Temple and Schur bounds for Mn₃ as a triangle

Sites 1, 3 are Mn²⁺ (s = 5/2); site 2 is Mn³⁺ (s = 2). H = Σ J Sᵢ·Sⱼ over 3 bonds (model values, cm⁻¹):
J = 12 on 2–3
J = 9 on 1–2
J = 2 on 1–3
Bound E(S), the lowest energy of total spin S, and find the ground state's spin.

Bounds are rounded outwards (lower ones down, upper ones up), and the squared elements w and the terms of Schur's sum are rounded up. Errors and differences come from the printed numbers.

With S(…) summing spins, H is H₀ = 2 S₁·S₃ + 9 S(1,3)·S₂ plus V = 3 S₂·S₃. If S(1,3) has spin a, H₀ has Kambe's levels ε = −3.5 a(a+1) + 4.5 S(S+1) − 44.5. Also 3 S₂·S₃ ≥ −3×2×(5/2 + 1) = −21.

By Weyl, a sector's nth level is at least its nth ε − 21; ρ is this bound for n = 2. Its first Kambe state has ⟨H⟩ = η ≥ E, where each bond of V adds J × projection factors × the dot product of the groups it joins. V's squared elements w to other states follow from 6j symbols, and only nonzero ones are listed. Temple gives E ≥ η − Σw/(ρ − η) if η < ρ. The Schur complement gives E ≥ L if L < ρ and Σ w/(ε − 21 − L) ≤ η − L.

S = 3, 5 multiplets: a = 5 at ε = −95.5, 4 at −60.5, 3 at −32.5, 2 at −11.5, …
  η = −95.5 + 3×(1/2)×(−12) = −113.5, and ρ = −81.5.
  To a = 4 at −60.5: w = 3²×11/6 = 16.5
  Temple: E ≥ −113.5 − 16.5/32 ≥ −114.016.
  Schur: L = −114.008 works, as 16.5/32.508 ≤ 0.5076 ≤ 0.508.

S = 2, 5 multiplets: a = 4 at ε = −87.5, 3 at −59.5, 2 at −38.5, 1 at −24.5, …
  η = −87.5 + 3×(1/2)×(−10) = −102.5, and ρ = −80.5.
  To a = 3 at −59.5: w = 3²×20/7 < 25.72
  Temple: E ≥ −102.5 − 25.72/22 ≥ −103.670.
  Schur: L = −103.613 works, as 25.72/23.113 ≤ 1.1128 ≤ 1.113.

Diagonalization certifies −113.89113 ≤ E(3) ≤ −113.89112. Errors from that upper end, relative to η − E ≈ −113.5 + 113.89112 = 0.39112, with Schur and Ritz keeping the lowest Kambe states exactly:
  Weyl: ≥ −116.5 (667%)
  Temple: ≥ −114.016 (32%)
  1 state: ≥ −114.008 (30%), ≤ −113.5 (100%)
  2 states: ≥ −113.8929 (0.46%), ≤ −113.8847 (1.6%)
  3 states: ≥ −113.89115 (<0.01%), ≤ −113.89104 (0.020%)
Second-order perturbation theory, −113.5 − 16.5/35 ≈ −113.971, is too low by 20% of η − E.

For other spins Weyl gives E(1) ≥ −98.5 from a = 3, E(0) ≥ −86.5 from a = 2, E(4) ≥ −80.5 from a = 5, and no less for the rest. So S = 3 is lowest, by between −103.613 + 113.89112 = 10.27812 and −102.5 + 113.89113 = 11.39113 cm⁻¹.